# Anderson's bound from overlapping clusters, with boundary terms: 8 electrons in 6 orbitals of thionyl imide with its N–S–O angle at 80°

Thionyl imide (HNOS, SMILES N=S=O), with its N–S–O angle set to 80°. Bond lengths in Å: N–S 1.52; S–O 1.44; N–H 1.01. We keep 8 electrons in 6 atom-centred combinations of RHF/cc-pVDZ orbitals, and freeze the other 24. They are 1 = sp(N→H), 2 = s(H), 3 = sp(S), 4 = p(O), 5 = p(N), 6 = p(S). Only the Coulomb integrals (pp|qq) and the larger exchange integrals (pq|pq) are kept, and the mean field of the others is included in h. Off-diagonal elements of h that are smaller than 30 millihartree are dropped.

H = Σ h_pq E_pq + ½ Σ (pq|rs) (E_pq E_rs − δ_qr E_ps), where E_pq = a†_p↑ a_q↑ + a†_p↓ a_q↓. It is defined by these rounded integrals, in units of 10 millihartree, with h_pq = h_qp and (pq|rs) = (qp|rs) = (rs|pq). Any others are zero.
h11 = −334, h22 = −239, h33 = −311, h44 = −271, h55 = −311, h66 = −288, h12 = −44, h46 = −13, h56 = −12
(11|11) = 95, (11|22) = 53, (11|33) = 26, (11|44) = 25, (11|55) = 69, (11|66) = 30, (22|22) = 77, (22|33) = 21, (22|44) = 18, (22|55) = 40, (22|66) = 23, (33|33) = 61, (33|44) = 28, (33|55) = 27, (33|66) = 47, (44|44) = 76, (44|55) = 26, (44|66) = 32, (55|55) = 68, (55|66) = 31, (66|66) = 50
(15|15) = 6, (36|36) = 8

Proved bounds are rounded outwards, and the gaps between them come from the printed numbers. Means, estimates and other approximate numbers below are rounded one at a time, so a list of them can miss its exact total in the last digit, and one that shows as zero may just be small. The bounds and gains that are used to compare choices come from unrounded coefficients, so a proof with rounded ones can differ from them. Choices that are combined are tuned again together, so their gains do not simply add.

The aim is to bound the lowest energy E of 8 electrons from below. If H is a sum of terms H_c on small clusters, and each has the lowest level e_c, then every H_c − e_c is a sum of squares, and E ≥ Σ e_c. Let z1 = E_11 − 1 be the excess of electrons in orbital 1, S1 its spin, T12 = E_12 + E_21 a hop and P12 = (E_12² + E_21²)/2 a pair hop, and so on.

## A trial state

For an upper bound use a Gutzwiller state ψ. Start from the determinant with these molecular orbitals, given as unnormalized combinations of orbitals 1 to 6:
two electrons in each of (50, 39, 0, 0, 0, 0), (0, 0, 1, 0, 0, 0), (0, 0, 0, 50, −9, 10) and (0, 0, 0, 2, 50, 23)
Expand it in occupations of the original orbitals, and multiply each term by g_p for every doubly occupied p, with g = (0.8, 0.85, 0.7, 0.4, 0.35, 1).
Summing exactly over its determinants gives ⟨z⟩ ≈ (0.18, −0.18, 1.00, 0.63, 0.23, 0.14) and E ≤ −1508.05.

## Making H short-ranged

Choose a few clusters so that every hop and exchange integral lies in one, preferring those whose couplings are strong and share an orbital: A = {1, 2, 5}, B = {3, 4, 6}, C = {3, 5, 6} and D = {4, 5, 6}. We allow at most four clusters of three orbitals, and stop sooner if an extra one would add little in that respect.
In terms of the z, H has the constant −1265, the linear terms −86.5 z1 − 45.5 z2 − 135.5 z3 − 104 z4 − 87 z5 − 104 z6, and the repulsion ½ Σ J_pq z_p z_q, with J_pq = (pp|qq) − ½ (pq|pq) for p ≠ q and J_pp = (pp|pp). An exchange integral also contributes (pq|pq)(P_pq − 2 S_p·S_q). The repulsion reaches beyond the clusters, so split it into a part that fits inside them and a long-ranged part W(z) that is a sum of squares when the charges add up to zero. The more is kept inside, the less is lost with W. Tuned numerically for clusters that share each term equally, and rounded, the part inside is
9.1 z1² + 8.8 z2² + 29.5 z4² + 17.3 z5² + 4.1 z6² − 15 z1 z2 + 38.9 z1 z5 + 20.1 z2 z5 + 3.9 z3 z4 + 2.1 z3 z5 + 10.8 z3 z6 + 2 z4 z5 + 3.6 z4 z6 − 6.4 z5 z6
Exact elimination shows that the rest, W, is nonnegative for charges that add up to zero. So W(z − m) ≥ 0 for m = (0.2, −0.2, 1, 0.6, 0.2, 0.2), which is near ⟨z⟩ and has the same sum as z. Dropping that square leaves W(z) − W(z − m), which has at most a constant and terms that are linear in z. Since Σ z = 2, we can also take a tuned chemical potential μ = −7.2 from every linear term and put it in the constant, which matters because the number of electrons in a cluster is not fixed. Then
H ≥ −1350.54 − 25.12 z1 + 3.8 z2 − 40.42 z3 − 50.62 z4 − 24.9 z5 − 30.32 z6 + 9.1 z1² + 8.8 z2² + 29.5 z4² + 17.3 z5² + 4.1 z6² − 15 z1 z2 + 38.9 z1 z5 + 20.1 z2 z5 + 3.9 z3 z4 + 2.1 z3 z5 + 10.8 z3 z6 + 2 z4 z5 + 3.6 z4 z6 − 6.4 z5 z6 − 44 T12 − 12 S1·S5 + 6 P15 − 16 S3·S6 + 8 P36 − 13 T46 − 12 T56

## Equal shares

Divide each term about equally among the clusters that contain it:
HA = −25.12 z1 + 3.8 z2 − 8.3 z5 + 9.1 z1² + 8.8 z2² + 5.8 z5² − 15 z1 z2 − 44 T12 + 38.9 z1 z5 − 12 S1·S5 + 6 P15 + 20.1 z2 z5
HB = −20.2 z3 − 25.3 z4 − 10.1 z6 + 14.8 z4² + 1.4 z6² + 3.9 z3 z4 + 5.4 z3 z6 − 8 S3·S6 + 4 P36 + 1.8 z4 z6 − 6.5 T46
HC = −20.22 z3 − 8.3 z5 − 10.1 z6 + 5.8 z5² + 1.4 z6² + 2.1 z3 z5 + 5.4 z3 z6 − 8 S3·S6 + 4 P36 − 3.2 z5 z6 − 6 T56
HD = −25.32 z4 − 8.3 z5 − 10.12 z6 + 14.7 z4² + 5.7 z5² + 1.3 z6² + 2 z4 z5 + 1.8 z4 z6 − 6.5 T46 − 3.2 z5 z6 − 6 T56

| cluster | lowest level, rounded down, with its three best numbers of electrons |
| --- | --- |
| A | −68.13 with 2 (singlet); −76.47 with 3 (doublet); −76.44 with 4 (singlet) |
| B | −31.86 with 4 (singlet); −31.86 with 5 (doublet); −28.3 with 6 (singlet) |
| C | −28.25 with 4 (singlet); −28.25 with 5 (doublet); −27.12 with 6 (singlet) |
| D | −22.92 with 4 (singlet); −23 with 5 (doublet); −21.44 with 6 (singlet) |

So E ≥ −1350.54 − 76.47 − 31.86 − 28.25 − 23 = −1510.12.

## Where the clusters disagree

The bound can be low because we dropped a square, or because the separate ground states of the clusters fail to fit together into one state of all the electrons. To fit, they must at least agree about the orbitals that they share. We compare seven types of operator on those orbitals: charges, squared charges, products of charges, hops, spin couplings, pair hops and hops times charges, by which we mean (z_p + z_q) T_pq. Here are the means in those ground states, for up to three operators of each type, on which they differ most.

| operator | in each cluster | in ψ |
| --- | --- | --- |
| z4 | 0.50 in B, 0.79 in D | 0.63 |
| z5 | 0.00 in A, 0.07 in C, 0.56 in D | 0.23 |
| z6 | −0.47 in B, −0.06 in C, 0.65 in D | 0.14 |
| z4² | 0.54 in B, 0.79 in D | 0.64 |
| z5² | 0.00 in A, 0.31 in C, 0.56 in D | 0.32 |
| z6² | 0.54 in B, 0.31 in C, 0.65 in D | 0.41 |
| z3 z6 | −0.50 in B, −0.07 in C | 0.14 |
| P36 | −0.16 in B, −0.06 in C | 0.00 |
| z4 z6 | −0.52 in B, 0.44 in D | −0.10 |
| T46 | 1.64 in B, 0.54 in D | 1.10 |
| S4·S6 | −0.34 in B, 0.00 in D | −0.10 |
| P46 | 0.21 in B, 0.00 in D | 0.05 |
| (z4 + z6) T46 | 0.00 in B, 0.54 in D | 0.64 |
| z5 z6 | −0.31 in C, 0.21 in D | −0.18 |
| T56 | 1.83 in C, 0.78 in D | 1.46 |
| S5·S6 | −0.51 in C, 0.00 in D | −0.34 |
| P56 | 0.30 in C, 0.00 in D | 0.16 |
| (z5 + z6) T56 | 0.00 in C, 0.78 in D | 0.35 |

Adding x times an operator to one cluster and taking it from another leaves the sum unchanged. To first order it raises the bound by x times the difference of the means, so it should be added where its mean is larger. But that holds only until another level of a cluster becomes its lowest, which can be almost at once, as tuning μ tends to leave two levels nearly tied. So the means are only a guide. Even operators that aren't in H can be moved.

Here is the bound when some types of operator may be moved in the best way, with μ and the split of the repulsion tuned again each time (computed, not proved). With exactly equal shares it is about −1509.96, and all the types together would give about −1508.74. To find which of them matter, add them one at a time, best first. Stop at four, or once all the rest would gain less than 1 millihartree or 8% of the remaining gap to the upper bound. Besides rounding, two things can make a proof fall short of these bounds: its tuning favours small coefficients, and leaves W a safety margin.

Alone: charges, −1509.33; squared charges, −1508.83; products of charges, −1509.78; hops, −1509.86; spin couplings, −1509.76; pair hops, −1509.84; hops times charges, −1509.58. Take the squared charges.

## A second bound

Tuned again for that choice, and rounded, the part inside is
17.5 z1² + 15.4 z2² + 5.9 z3² + 24.7 z4² + 16.1 z5² + 4.2 z6² + 37.7 z1 z5 + 18.7 z2 z5 + 1.5 z3 z4 − 3.9 z3 z5 + 9.2 z3 z6 − 5.1 z4 z5 − 1.9 z4 z6 − 7.6 z5 z6
Exact elimination shows that the new W is also nonnegative for charges that add up to zero. With the same m, and μ = −8.5,
H ≥ −1353.524 − 23.94 z1 + 5.02 z2 − 47.96 z3 − 38.64 z4 − 12.66 z5 − 23.92 z6 + 17.5 z1² + 15.4 z2² + 5.9 z3² + 24.7 z4² + 16.1 z5² + 4.2 z6² + 37.7 z1 z5 + 18.7 z2 z5 + 1.5 z3 z4 − 3.9 z3 z5 + 9.2 z3 z6 − 5.1 z4 z5 − 1.9 z4 z6 − 7.6 z5 z6 − 44 T12 − 12 S1·S5 + 6 P15 − 16 S3·S6 + 8 P36 − 13 T46 − 12 T56

Letting the squared charges move, and rounding, gives
HA = −23.94 z1 + 5.02 z2 − 4.2 z5 + 17.5 z1² + 15.4 z2² + 1.4 z5² − 44 T12 + 37.7 z1 z5 − 12 S1·S5 + 6 P15 + 18.7 z2 z5
HB = −24 z3 − 19.3 z4 − 8 z6 + 3 z3² + 10.2 z4² − 0.6 z6² + 1.5 z3 z4 + 4.6 z3 z6 − 8 S3·S6 + 4 P36 − 0.9 z4 z6 − 6.5 T46
HC = −23.96 z3 − 4.2 z5 − 8 z6 + 2.9 z3² + 8.9 z5² + 0.1 z6² − 3.9 z3 z5 + 4.6 z3 z6 − 8 S3·S6 + 4 P36 − 3.8 z5 z6 − 6 T56
HD = −19.34 z4 − 4.26 z5 − 7.92 z6 + 14.5 z4² + 5.8 z5² + 4.7 z6² − 5.1 z4 z5 − z4 z6 − 6.5 T46 − 3.8 z5 z6 − 6 T56

| cluster | lowest level, rounded down, with its three best numbers of electrons |
| --- | --- |
| A | −76.44 with 2 (singlet); −76.48 with 3 (doublet); −76.41 with 4 (singlet) |
| B | −33.56 with 4 (singlet); −33.55 with 5 (doublet); −33.5 with 6 (singlet) |
| C | −28.63 with 4 (singlet); −28.66 with 5 (doublet); −27.36 with 6 (singlet) |
| D | −16.74 with 4 (singlet); −16.8 with 5 (doublet); −16.42 with 6 (singlet) |

So E ≥ −1353.524 − 76.48 − 33.56 − 28.66 − 16.8 = −1509.024.

The lower bound is at most 0.98 below the upper bound. Evaluating each nonnegative part in ψ shows where that slack lies.

| part | slack |
| --- | --- |
| the dropped square W(z − m) | 0.10 |
| cluster A, above its lowest level | 0.59 |
| cluster B, above its lowest level | 0.12 |
| cluster C, above its lowest level | 0.09 |
| cluster D, above its lowest level | 0.08 |

## Result

So, rounding outwards, −1509.03 ≤ E ≤ −1508.05 is proved for this Hamiltonian. The window is 0.98 wide (about 9.8 millihartree). Diagonalizing in floating point gives E ≈ −1508.57, which isn't part of the proof.

# The same method for 8 electrons in 6 orbitals of thionyl imide with its N–S–O angle at 140°

Thionyl imide (HNOS, SMILES N=S=O), with its N–S–O angle set to 140°. Bond lengths in Å: N–S 1.52; S–O 1.44; N–H 1.01. We keep 8 electrons in 6 atom-centred combinations of RHF/cc-pVDZ orbitals, and freeze the other 24. They are 1 = sp(N→H), 2 = s(H), 3 = sp(S), 4 = p(O), 5 = p(N), 6 = p(S). Only the Coulomb integrals (pp|qq) and the larger exchange integrals (pq|pq) are kept, and the mean field of the others is included in h. Off-diagonal elements of h that are smaller than 30 millihartree are dropped.

H = Σ h_pq E_pq + ½ Σ (pq|rs) (E_pq E_rs − δ_qr E_ps), where E_pq = a†_p↑ a_q↑ + a†_p↓ a_q↓. It is defined by these rounded integrals, in units of 10 millihartree, with h_pq = h_qp and (pq|rs) = (qp|rs) = (rs|pq). Any others are zero.
h11 = −339, h22 = −241, h33 = −315, h44 = −262, h55 = −306, h66 = −287, h12 = −44, h23 = −5, h45 = 4, h46 = −14, h56 = −13
(11|11) = 93, (11|22) = 53, (11|33) = 28, (11|44) = 19, (11|55) = 68, (11|66) = 30, (22|22) = 78, (22|33) = 23, (22|44) = 15, (22|55) = 40, (22|66) = 23, (33|33) = 62, (33|44) = 30, (33|55) = 29, (33|66) = 47, (44|44) = 76, (44|55) = 20, (44|66) = 32, (55|55) = 68, (55|66) = 32, (66|66) = 50
(15|15) = 7, (36|36) = 9

The aim is to bound the lowest energy E of 8 electrons from below.

## A trial state

For an upper bound use a Gutzwiller state ψ. Start from the determinant with these molecular orbitals, given as unnormalized combinations of orbitals 1 to 6:
two electrons in each of (50, 33, 0, 0, 0, 0), (−1, 2, 50, 0, 0, 0), (0, 0, 0, 50, −9, 12) and (0, 0, 0, 1, 50, 26)
Expand it in occupations of the original orbitals, and multiply each term by g_p for every doubly occupied p, with g = (0.8, 0.9, 0.95, 0.5, 0.4, 1).
Summing exactly over its determinants gives ⟨z⟩ ≈ (0.29, −0.29, 1.00, 0.66, 0.21, 0.13) and E ≤ −1518.12.

## Making H short-ranged

Choose a few clusters so that every hop and exchange integral lies in one, preferring those whose couplings are strong and share an orbital: A = {1, 2, 3}, B = {1, 2, 5}, C = {3, 4, 6} and D = {4, 5, 6}. We allow at most four clusters of three orbitals, and stop sooner if an extra one would add little in that respect.
In terms of the z, H has the constant −1269, the linear terms −98 z1 − 48 z2 − 131.5 z3 − 108 z4 − 86.5 z5 − 102.5 z6, and the repulsion ½ Σ J_pq z_p z_q, with J_pq = (pp|qq) − ½ (pq|pq) for p ≠ q and J_pp = (pp|pp). An exchange integral also contributes (pq|pq)(P_pq − 2 S_p·S_q). The repulsion reaches beyond the clusters, so split it into a part that fits inside them and a long-ranged part W(z) that is a sum of squares when the charges add up to zero. Tuned numerically for clusters that share each term equally, and rounded, the part inside is
33.9 z1² + 27.8 z2² + 11 z3² + 31 z4² + 15.5 z5² + 2.5 z6² + 30.3 z1 z2 − 4.1 z1 z3 + 39.4 z1 z5 − 7.9 z2 z3 + 22.3 z2 z5 + 5 z3 z4 + 8.4 z3 z6 − 2.6 z4 z5 + 4.8 z4 z6 − 8.8 z5 z6
Exact elimination shows that the rest, W, is nonnegative for charges that add up to zero. So W(z − m) ≥ 0 for m = (0.3, −0.3, 1, 0.7, 0.2, 0.1), which is near ⟨z⟩ and has the same sum as z. Dropping that square leaves W(z) − W(z − m), which has at most a constant and terms that are linear in z. Since Σ z = 2, we can also take a tuned chemical potential μ = −5.4 from every linear term and put it in the constant, which matters because the number of electrons in a cluster is not fixed. Then
H ≥ −1338.742 − 38.43 z1 + 4.73 z2 − 59.03 z3 − 59.36 z4 − 22.58 z5 − 29.2 z6 + 33.9 z1² + 27.8 z2² + 11 z3² + 31 z4² + 15.5 z5² + 2.5 z6² + 30.3 z1 z2 − 4.1 z1 z3 + 39.4 z1 z5 − 7.9 z2 z3 + 22.3 z2 z5 + 5 z3 z4 + 8.4 z3 z6 − 2.6 z4 z5 + 4.8 z4 z6 − 8.8 z5 z6 − 44 T12 − 14 S1·S5 + 7 P15 − 5 T23 − 18 S3·S6 + 9 P36 + 4 T45 − 14 T46 − 13 T56

## Equal shares

Divide each term about equally among the clusters that contain it:
HA = −19.2 z1 + 2.4 z2 − 29.5 z3 + 16.9 z1² + 13.9 z2² + 5.5 z3² + 15.2 z1 z2 − 22 T12 − 4.1 z1 z3 − 7.9 z2 z3 − 5 T23
HB = −19.23 z1 + 2.33 z2 − 11.3 z5 + 17 z1² + 13.9 z2² + 7.8 z5² + 15.1 z1 z2 − 22 T12 + 39.4 z1 z5 − 14 S1·S5 + 7 P15 + 22.3 z2 z5
HC = −29.53 z3 − 29.7 z4 − 14.6 z6 + 5.5 z3² + 15.5 z4² + 1.3 z6² + 5 z3 z4 + 8.4 z3 z6 − 18 S3·S6 + 9 P36 + 2.4 z4 z6 − 7 T46
HD = −29.66 z4 − 11.28 z5 − 14.6 z6 + 15.5 z4² + 7.7 z5² + 1.2 z6² − 2.6 z4 z5 + 4 T45 + 2.4 z4 z6 − 7 T46 − 8.8 z5 z6 − 13 T56

| cluster | lowest level, rounded down, with its three best numbers of electrons |
| --- | --- |
| A | −41.16 with 3 (doublet); −64.04 with 4 (singlet); −46.43 with 5 (doublet) |
| B | −29.94 with 2 (singlet); −40.79 with 3 (doublet); −40.78 with 4 (singlet) |
| C | −38.42 with 4 (singlet); −38.41 with 5 (doublet); −35.73 with 6 (singlet) |
| D | −40.19 with 4 (singlet); −40.05 with 5 (doublet); −40.14 with 6 (singlet) |

So E ≥ −1338.742 − 64.04 − 40.79 − 38.42 − 40.19 = −1522.182.

## Where the clusters disagree

The bound can be low because we dropped a square, or because the separate ground states of the clusters fail to fit together into one state of all the electrons. Here are the means in those ground states, for up to three operators of each type, on which they differ most.

| operator | in each cluster | in ψ |
| --- | --- | --- |
| z4 | 0.60 in C, 0.67 in D | 0.66 |
| z5 | 0.00 in B, 0.17 in D | 0.21 |
| z6 | −0.52 in C, 0.16 in D | 0.13 |
| z4² | 0.63 in C, 0.69 in D | 0.67 |
| z5² | 0.00 in B, 0.38 in D | 0.33 |
| z6² | 0.63 in C, 0.44 in D | 0.41 |
| T12 | 1.88 in A, 1.85 in B | 1.89 |
| z4 z6 | −0.55 in C, −0.05 in D | −0.09 |
| T46 | 1.53 in C, 1.04 in D | 1.07 |
| S4·S6 | −0.28 in C, −0.09 in D | −0.09 |
| P46 | 0.19 in C, 0.07 in D | 0.06 |
| (z4 + z6) T46 | 0.00 in C, 0.57 in D | 0.62 |

Here is the bound when some types of operator may be moved in the best way, with μ and the split of the repulsion tuned again each time (computed, not proved). With exactly equal shares it is about −1522.05, and all the types together would give about −1519.98.

Alone: charges, −1520.89; squared charges, −1520.92; products of charges, −1521.68; hops, −1521.97; spin couplings, −1521.89; pair hops, −1521.95; hops times charges, −1521.72. Take the charges.

Adding next: squared charges, −1520.45; products of charges, −1520.76; hops, −1520.78; spin couplings, −1520.81; pair hops, −1520.85; hops times charges, −1520.67. Take the squared charges.

Adding next: products of charges, −1520.41; hops, −1519.98; spin couplings, −1520.41; pair hops, −1520.15; hops times charges, −1520.42. Take the hops.

## A second bound

Tuned again for that choice, and rounded, the part inside is
35 z1² + 33.6 z2² + 12.9 z3² + 23.2 z4² + 19.8 z5² + 1.5 z6² + 37.3 z1 z2 + 43.8 z1 z5 + 26 z2 z5 + 4.5 z3 z6 − 7.4 z4 z5 − 4.3 z4 z6 − 5.6 z5 z6
Exact elimination shows that the new W is also nonnegative for charges that add up to zero. With the same m, and μ = −5.7,
H ≥ −1347.344 − 41.67 z1 − 2.23 z2 − 57.5 z3 − 41.27 z4 − 21.17 z5 − 19.07 z6 + 35 z1² + 33.6 z2² + 12.9 z3² + 23.2 z4² + 19.8 z5² + 1.5 z6² + 37.3 z1 z2 + 43.8 z1 z5 + 26 z2 z5 + 4.5 z3 z6 − 7.4 z4 z5 − 4.3 z4 z6 − 5.6 z5 z6 − 44 T12 − 14 S1·S5 + 7 P15 − 5 T23 − 18 S3·S6 + 9 P36 + 4 T45 − 14 T46 − 13 T56

Letting the charges, squared charges and hops move, and rounding, gives
HA = 3 z1 + 2.5 z2 − 19.7 z3 + 8.1 z1² + 10.6 z2² − 20.4 z3² + 18.6 z1 z2 − 5 T23
HB = −44.67 z1 − 4.73 z2 − 5.4 z5 + 26.9 z1² + 23 z2² + 1.1 z5² + 18.7 z1 z2 − 44 T12 + 43.8 z1 z5 − 14 S1·S5 + 7 P15 + 26 z2 z5
HC = −37.8 z3 − 20.6 z4 − 8 z6 + 33.3 z3² + 11.5 z4² + 0.4 z6² + 4.5 z3 z6 − 18 S3·S6 + 9 P36 − 2.1 z4 z6 − 7.7 T46
HD = −20.67 z4 − 15.77 z5 − 11.07 z6 + 11.7 z4² + 18.7 z5² + 1.1 z6² − 7.4 z4 z5 + 4 T45 − 2.2 z4 z6 − 6.3 T46 − 5.6 z5 z6 − 13 T56

| cluster | lowest level, rounded down, with its three best numbers of electrons |
| --- | --- |
| A | −35.71 with 3 (doublet); −40.57 with 4 (singlet); −29.35 with 5 (doublet) |
| B | −80.26 with 2 (singlet); −80.21 with 3 (doublet); −80.18 with 4 (singlet) |
| C | −18.89 with 4 (singlet); −18.87 with 5 (doublet); −18.8 with 6 (singlet) |
| D | −33.2 with 4 (singlet); −33.24 with 5 (doublet); −31.21 with 6 (singlet) |

So E ≥ −1347.344 − 40.57 − 80.26 − 18.89 − 33.24 = −1520.304.

The lower bound is at most 2.19 below the upper bound.

| part | slack |
| --- | --- |
| the dropped square W(z − m) | 0.95 |
| cluster A, above its lowest level | 0.16 |
| cluster B, above its lowest level | 0.77 |
| cluster C, above its lowest level | 0.21 |
| cluster D, above its lowest level | 0.08 |
| rounding of the total and of the rows above | 0.02 |

## Result

So, rounding outwards, −1520.31 ≤ E ≤ −1518.12 is proved for this Hamiltonian. The window is 2.19 wide (about 22 millihartree). Diagonalizing in floating point gives E ≈ −1518.67, which isn't part of the proof.

# The same method for 8 electrons in 6 orbitals of thionyl imide with its N–S–O angle at 180°

Thionyl imide (HNOS, SMILES N=S=O), with its N–S–O angle set to 180°. Bond lengths in Å: N–S 1.52; S–O 1.44; N–H 1.01. We keep 8 electrons in 6 atom-centred combinations of RHF/cc-pVDZ orbitals, and freeze the other 24. They are 1 = sp(N→H), 2 = s(H), 3 = sp(S), 4 = p(O), 5 = p(N), 6 = p(S). Only the Coulomb integrals (pp|qq) and the larger exchange integrals (pq|pq) are kept, and the mean field of the others is included in h.

H = Σ h_pq E_pq + ½ Σ (pq|rs) (E_pq E_rs − δ_qr E_ps), where E_pq = a†_p↑ a_q↑ + a†_p↓ a_q↓. It is defined by these rounded integrals, in units of 10 millihartree, with h_pq = h_qp and (pq|rs) = (qp|rs) = (rs|pq). Any others are zero.
h11 = −348, h22 = −244, h33 = −309, h44 = −269, h55 = −307, h66 = −285, h12 = −45, h13 = −8, h23 = −5, h45 = 5, h46 = −14, h56 = −13
(11|11) = 95, (11|22) = 54, (11|33) = 31, (11|44) = 18, (11|55) = 69, (11|66) = 30, (22|22) = 77, (22|33) = 25, (22|44) = 15, (22|55) = 40, (22|66) = 23, (33|33) = 61, (33|44) = 32, (33|55) = 30, (33|66) = 46, (44|44) = 77, (44|55) = 19, (44|66) = 32, (55|55) = 68, (55|66) = 32, (66|66) = 50
(15|15) = 8, (36|36) = 7

The aim is to bound the lowest energy E of 8 electrons from below.

## A trial state

For an upper bound use a Gutzwiller state ψ. Start from the determinant with these molecular orbitals, given as unnormalized combinations of orbitals 1 to 6:
two electrons in each of (50, 41, 0, 0, 0, 0), (0, 0, 1, 0, 0, 0), (0, 0, 0, 50, −9, 11) and (0, 0, 0, 2, 50, 27)
Expand it in occupations of the original orbitals, and multiply each term by g_p for every doubly occupied p, with g = (1, 0.7, 0.75, 0.55, 0.4, 1).
Summing exactly over its determinants gives ⟨z⟩ ≈ (0.30, −0.30, 1.00, 0.73, 0.18, 0.10) and E ≤ −1515.79.

## Making H short-ranged

Choose a few clusters so that every hop and exchange integral lies in one, preferring those whose couplings are strong and share an orbital: A = {1, 2, 3}, B = {1, 2, 5}, C = {3, 4, 6} and D = {4, 5, 6}. We allow at most four clusters of three orbitals, and stop sooner if an extra one would add little in that respect.
In terms of the z, H has the constant −1273.5, the linear terms −102.5 z1 − 48.5 z2 − 118 z3 − 114.5 z4 − 87 z5 − 100.5 z6, and the repulsion ½ Σ J_pq z_p z_q, with J_pq = (pp|qq) − ½ (pq|pq) for p ≠ q and J_pp = (pp|pp). An exchange integral also contributes (pq|pq)(P_pq − 2 S_p·S_q). The repulsion reaches beyond the clusters, so split it into a part that fits inside them and a long-ranged part W(z) that is a sum of squares when the charges add up to zero. Tuned numerically for clusters that share each term equally, and rounded, the part inside is
33.5 z1² + 25.4 z2² + 10.9 z3² + 31.7 z4² + 15.2 z5² + 1.6 z6² + 28.2 z1 z2 + 40.6 z1 z5 − 4.9 z2 z3 + 23.2 z2 z5 + 6.4 z3 z4 + 6.5 z3 z6 − 2.3 z4 z5 + 5.2 z4 z6 − 10 z5 z6
Exact elimination shows that the rest, W, is nonnegative for charges that add up to zero. So W(z − m) ≥ 0 for m = (0.3, −0.3, 1, 0.7, 0.2, 0.1), which is near ⟨z⟩ and has the same sum as z. Dropping that square leaves W(z) − W(z − m), which has at most a constant and terms that are linear in z. Since Σ z = 2, we can also take a tuned chemical potential μ = −4.9 from every linear term and put it in the constant, which matters because the number of electrons in a cluster is not fixed. Then
H ≥ −1342.179 − 45.46 z1 + 2.34 z2 − 46.05 z3 − 66.64 z4 − 23.19 z5 − 25.66 z6 + 33.5 z1² + 25.4 z2² + 10.9 z3² + 31.7 z4² + 15.2 z5² + 1.6 z6² + 28.2 z1 z2 + 40.6 z1 z5 − 4.9 z2 z3 + 23.2 z2 z5 + 6.4 z3 z4 + 6.5 z3 z6 − 2.3 z4 z5 + 5.2 z4 z6 − 10 z5 z6 − 45 T12 − 8 T13 − 16 S1·S5 + 8 P15 − 5 T23 − 14 S3·S6 + 7 P36 + 5 T45 − 14 T46 − 13 T56

## Equal shares

Divide each term about equally among the clusters that contain it:
HA = −22.7 z1 + 1.2 z2 − 23 z3 + 16.8 z1² + 12.7 z2² + 5.5 z3² + 14.1 z1 z2 − 22.5 T12 − 8 T13 − 4.9 z2 z3 − 5 T23
HB = −22.76 z1 + 1.14 z2 − 11.6 z5 + 16.7 z1² + 12.7 z2² + 7.6 z5² + 14.1 z1 z2 − 22.5 T12 + 40.6 z1 z5 − 16 S1·S5 + 8 P15 + 23.2 z2 z5
HC = −23.05 z3 − 33.3 z4 − 12.8 z6 + 5.4 z3² + 15.8 z4² + 0.8 z6² + 6.4 z3 z4 + 6.5 z3 z6 − 14 S3·S6 + 7 P36 + 2.6 z4 z6 − 7 T46
HD = −33.34 z4 − 11.59 z5 − 12.86 z6 + 15.9 z4² + 7.6 z5² + 0.8 z6² − 2.3 z4 z5 + 5 T45 + 2.6 z4 z6 − 7 T46 − 10 z5 z6 − 13 T56

| cluster | lowest level, rounded down, with its three best numbers of electrons |
| --- | --- |
| A | −45.25 with 3 (doublet); −58.29 with 4 (singlet); −39.66 with 5 (doublet) |
| B | −32.72 with 2 (singlet); −42.85 with 3 (doublet); −42.86 with 4 (singlet) |
| C | −33.51 with 4 (singlet); −33.49 with 5 (doublet); −31.65 with 6 (singlet) |
| D | −43.15 with 4 (singlet); −42.68 with 5 (doublet); −43.19 with 6 (singlet) |

So E ≥ −1342.179 − 58.29 − 42.86 − 33.51 − 43.19 = −1520.029.

## Where the clusters disagree

The bound can be low because we dropped a square, or because the separate ground states of the clusters fail to fit together into one state of all the electrons. Here are the means in those ground states, for up to three operators of each type, on which they differ most.

| operator | in each cluster | in ψ |
| --- | --- | --- |
| z2 | −0.28 in A, −0.05 in B | −0.30 |
| z4 | 0.66 in C, 1.00 in D | 0.73 |
| z6 | −0.54 in C, 1.00 in D | 0.10 |
| z1² | 0.47 in A, 0.44 in B | 0.48 |
| z4² | 0.69 in C, 1.00 in D | 0.74 |
| z6² | 0.69 in C, 1.00 in D | 0.39 |
| z1 z2 | −0.47 in A, −0.39 in B | −0.48 |
| P12 | 0.38 in A, 0.41 in B | 0.37 |
| z4 z6 | −0.57 in C, 1.00 in D | −0.08 |
| T46 | 1.41 in C, 0.00 in D | 0.98 |
| S4·S6 | −0.23 in C, 0.00 in D | −0.07 |
| P46 | 0.17 in C, 0.00 in D | 0.05 |

Here is the bound when some types of operator may be moved in the best way, with μ and the split of the repulsion tuned again each time (computed, not proved). With exactly equal shares it is about −1519.86, and all the types together would give about −1517.77.

Alone: charges, −1518.53; squared charges, −1518.64; products of charges, −1519.65; hops, −1519.72; spin couplings, −1519.64; pair hops, −1519.72; hops times charges, −1519.57. Take the charges.

Adding next: squared charges, −1518.26; products of charges, −1518.39; hops, −1518.40; spin couplings, −1518.41; pair hops, −1518.48; hops times charges, −1518.36. Take the squared charges.

Adding next: products of charges, −1518.22; hops, −1517.78; spin couplings, −1518.17; pair hops, −1517.94; hops times charges, −1518.23. Take the hops.

## A second bound

Tuned again for that choice, and rounded, the part inside is
22.6 z1² + 25.3 z2² + 14.4 z3² + 19.9 z4² + 17.4 z5² + 5.4 z6² + 17.5 z1 z2 − 0.2 z1 z3 + 38.5 z1 z5 + 20.2 z2 z5 + 1.7 z3 z4 + 9.7 z3 z6 − 13.9 z4 z5 − 3.4 z4 z6 − 4.1 z5 z6
Exact elimination shows that the new W is also nonnegative for charges that add up to zero. With the same m, and μ = −4.6,
H ≥ −1350.316 − 41.81 z1 + 0.89 z2 − 48.85 z3 − 42.54 z4 − 17.11 z5 − 25.08 z6 + 22.6 z1² + 25.3 z2² + 14.4 z3² + 19.9 z4² + 17.4 z5² + 5.4 z6² + 17.5 z1 z2 − 0.2 z1 z3 + 38.5 z1 z5 + 20.2 z2 z5 + 1.7 z3 z4 + 9.7 z3 z6 − 13.9 z4 z5 − 3.4 z4 z6 − 4.1 z5 z6 − 45 T12 − 8 T13 − 16 S1·S5 + 8 P15 − 5 T23 − 14 S3·S6 + 7 P36 + 5 T45 − 14 T46 − 13 T56

Letting the charges, squared charges and hops move, and rounding, gives
HA = −3.3 z1 − 1.8 z2 − 8.7 z3 + 9.6 z1² − 0.5 z2² − 14.3 z3² + 8.8 z1 z2 − 1.9 T12 − 0.2 z1 z3 − 8 T13 − 5 T23
HB = −38.51 z1 + 2.69 z2 − 6 z5 + 13 z1² + 25.8 z2² + 1.2 z5² + 8.7 z1 z2 − 43.1 T12 + 38.5 z1 z5 − 16 S1·S5 + 8 P15 + 20.2 z2 z5
HC = −40.15 z3 − 21.3 z4 − 12.5 z6 + 28.7 z3² + 9.5 z4² + 0.4 z6² + 1.7 z3 z4 + 9.7 z3 z6 − 14 S3·S6 + 7 P36 − 1.7 z4 z6 − 7 T46
HD = −21.24 z4 − 11.11 z5 − 12.58 z6 + 10.4 z4² + 16.2 z5² + 5 z6² − 13.9 z4 z5 + 5 T45 − 1.7 z4 z6 − 7 T46 − 4.1 z5 z6 − 13 T56

| cluster | lowest level, rounded down, with its three best numbers of electrons |
| --- | --- |
| A | −27.06 with 3 (doublet); −27.09 with 4 (singlet); −27 with 5 (doublet) |
| B | −79.48 with 2 (singlet); −79.51 with 3 (doublet); −79.58 with 4 (singlet) |
| C | −25.71 with 4 (singlet); −25.69 with 5 (doublet); −25.65 with 6 (singlet) |
| D | −35.4 with 4 (singlet); −35.39 with 5 (doublet); −33.03 with 6 (singlet) |

So E ≥ −1350.316 − 27.09 − 79.58 − 25.71 − 35.4 = −1518.096.

The lower bound is at most 2.31 below the upper bound.

| part | slack |
| --- | --- |
| the dropped square W(z − m) | 1.19 |
| cluster A, above its lowest level | 0.15 |
| cluster B, above its lowest level | 0.70 |
| cluster C, above its lowest level | 0.15 |
| cluster D, above its lowest level | 0.11 |
| rounding of the total and of the rows above | 0.01 |

## Result

So, rounding outwards, −1518.10 ≤ E ≤ −1515.79 is proved for this Hamiltonian. The window is 2.31 wide (about 23 millihartree). Diagonalizing in floating point gives E ≈ −1516.41, which isn't part of the proof.